Local energies of the spin-½ Ising comb with a field along x and a field along z

Each cell n ∈ ℤ has spins aₙ and bₙ of length ½ (ħ = 1), and

H = Σₙ [aᶻₙaᶻₙ₊₁ + 0.5 aᶻₙbᶻₙ − 0.75 (aˣₙ + bˣₙ + aᶻₙ + bᶻₙ)].

Bound the ground-state energy per cell, e, by Barta's inequality with Jastrow functions.

Bounds are rounded outwards (lower ones down, upper ones and ⟨H⟩ up), but a fraction's decimal after ≈ is rounded to the nearest. Gaps come from the printed bounds.

No off-diagonal element in the z basis is positive. The ground state is then nonnegative, so for any ψ > 0, e is an average of the local energy Hψ/ψ per cell over configurations, and at least its minimum. A pattern lists the sites in the order a₁, b₁, a₂, … and repeats.

For ψ = 1 the local energy is −1.125 on ↑↑, −0.625 on ↑↓, 0.375 on ↓↓, −0.875 on ↑↑↑↓, −1.375 on ↑↑↓↑ and −31/24 on ↑↑↑↑↓↑, and a search of all patterns finds nothing lower than −1.375.

For ψ = Πₙ u^(bᶻₙ), lowering aᶻₙ multiplies ψ by 1; lowering bᶻₙ, by u⁻¹.

pattern | local energy | at u = 9/5
↑↑ | −0.75 − 0.375u⁻¹ | −0.9583
↑↓ | −0.25 − 0.375u | −0.9250
↓↑ | −0.25 − 0.375u⁻¹ | −0.4583
↓↓ | 0.75 − 0.375u | 0.0750
↑↑↓↑ | −1 − 0.375u⁻¹ | −1.2083
↑↓↓↑ | −0.75 − 0.1875(u⁻¹ + u) | −1.1917
↑↑↑↑↓↑ | −11/12 − 0.375u⁻¹ | −1.1250

Each piece of the local energy depends on at most three consecutive spins, so a configuration is a path through overlapping words, and the lowest is a cycle. The table shows a few, including the lowest from a search of them all, the pattern ↑↑↓↑, so e ≥ −29/24 ≈ −1.2083.

For ψ = Πₙ u^(bᶻₙ) v^(2 aᶻₙbᶻₙ) w^(2 bᶻₙaᶻₙ₊₁), lowering aᶻₙ multiplies ψ by v^(−2bᶻₙ) w^(−2bᶻₙ₋₁); lowering bᶻₙ, by u⁻¹ v^(−2aᶻₙ) w^(−2aᶻₙ₊₁).

pattern | local energy | at u = 12/5, v = 14/15, w = 15/14
↑↑ | −0.375 − 0.375(u⁻¹v⁻¹w⁻¹ + v⁻¹w⁻¹) | −0.9063
↑↓ | 0.125 − 0.375(vw + uvw) | −1.1500
↓↑ | 0.125 − 0.375(u⁻¹vw + vw) | −0.4063
↓↓ | 1.125 − 0.375(v⁻¹w⁻¹ + uv⁻¹w⁻¹) | −0.1500
↑↑↓↑ | −0.625 − 0.1875(u⁻¹v⁻¹w + u⁻¹vw⁻¹ + v⁻¹w⁻¹ + vw) | −1.1577
↑↑↓↓ | −0.125 − 0.1875(u⁻¹v⁻¹w + uv⁻¹w) − 0.375v⁻¹w | −1.1618
↑↓↓↑ | −0.375 − 0.1875(u⁻¹vw⁻¹ + uvw⁻¹) − 0.375vw⁻¹ | −1.1617
↑↓↓↓ | 0.125 − 0.1875(v⁻¹w⁻¹ + vw + uv⁻¹w + uvw⁻¹) | −1.1586

With words of three spins, the search finds no cycle below the pattern ↑↑↓↓, so e ≥ −1.1618.

For ψ = Πₙ u^(aᶻₙ) v^(bᶻₙ) w^(2 aᶻₙbᶻₙ) t^(2 aᶻₙaᶻₙ₊₁), lowering aᶻₙ multiplies ψ by u⁻¹ w^(−2bᶻₙ) t^(−2aᶻₙ₋₁ − 2aᶻₙ₊₁); lowering bᶻₙ, by v⁻¹ w^(−2aᶻₙ).

pattern | local energy | at u = 8/5, v = 9/4, w = 6/7, t = 7/9
↑↑ | −0.375 − 0.375(u⁻¹w⁻¹t⁻² + v⁻¹w⁻¹) | −1.0215
↑↓ | 0.125 − 0.375(u⁻¹wt⁻² + vw) | −0.9303
↓↑ | 0.125 − 0.375(v⁻¹w + uwt⁻²) | −0.8680
↓↓ | 1.125 − 0.375(vw⁻¹ + uw⁻¹t⁻²) | −1.0165
↑↑↑↓ | −0.125 − 0.1875(u⁻¹w⁻¹t⁻² + u⁻¹wt⁻² + v⁻¹w⁻¹ + vw) | −0.9759
↑↑↓↑ | −0.625 − 0.1875(u⁻¹w⁻¹t² + v⁻¹w⁻¹ + v⁻¹w + uwt²) | −1.03191
↑↑↓↓ | −0.125 − 0.1875(u⁻¹w⁻¹t² + v⁻¹w⁻¹ + vw⁻¹ + uw⁻¹t²) | −1.0088
↑↓↓↑ | −0.375 − 0.1875(u⁻¹wt² + v⁻¹w + vw + uwt²) | −1.0244

With words of five spins, the search finds no cycle below the pattern ↑↑↓↑, so e ≥ −1.0320.

A matrix-product state of bond dimension 16 gives e ≤ −0.9887. Each row below optimizes one factor for every product of z components of its type. Distances count places in the order above. The factors printed above were simplified, so a row of the same type can do better. A gap is the distance to −0.9887 as a fraction of |e| ≈ 0.9887.

products | factors | e ≥ | gap | some lowest patterns | ⟨H⟩ in ψ | time
one site | 2 | −1.201 | 21% | ↑↑↓↑, ↑↓↓↑ | −0.895 | 0.01 s
pairs, distance ≤ 1 | 4 | −1.159 | 17% | ↑↑↓↑, ↑↑↓↓, ↑↓↓↑ | −0.908 | 0.01 s
pairs, distance ≤ 2 | 6 | −1.018 | 3.0% | ↑↑, ↓↓, ↑↑↑↓ | −0.9868 | 0.02 s
pairs, distance ≤ 3 | 8 | −1.018 | 3.0% | ↑↑, ↓↓, ↑↑↑↓ | −0.9868 | 0.02 s
pairs, distance ≤ 4 | 10 | −1.000 | 1.1% | ↑↓, ↑↑↓↑, ↑↑↑↑↑↑↓↑ | −0.98828 | 0.1 s
pairs, distance ≤ 5 | 12 | −1.000 | 1.1% | ↓↓, ↑↑↓↑, ↑↑↑↑↑↑↓↑ | −0.98818 | 0.2 s
pairs, distance ≤ 6 | 14 | −0.9982 | 0.96% | ↓↓, ↑↑↓↑, ↑↑↑↑↑↑↓↑ | not computed | 0.7 s
degree ≤ 4, distance ≤ 2 | 8 | −1.014 | 2.6% | ↑↑, ↓↑, ↑↑↑↓ | −0.9873 | 0.05 s
degree ≤ 4, distance ≤ 3 | 16 | −1.014 | 2.6% | ↑↑, ↑↓, ↓↑ | −0.9870 | 0.2 s

So local energies and that state give −0.9982 ≤ e ≤ −0.9887. The lower bound comes from the optimized factors of the row “pairs, distance ≤ 6”, by a separate certificate that is not printed. For comparison, locally translation-invariant density matrices on seven spins give e ≥ −0.9912 (0.4 s), a gap of 0.0025, which is 3.8 times narrower than the 0.0095 of local energies. Altogether, with those density matrices, −0.9912 ≤ e ≤ −0.9887.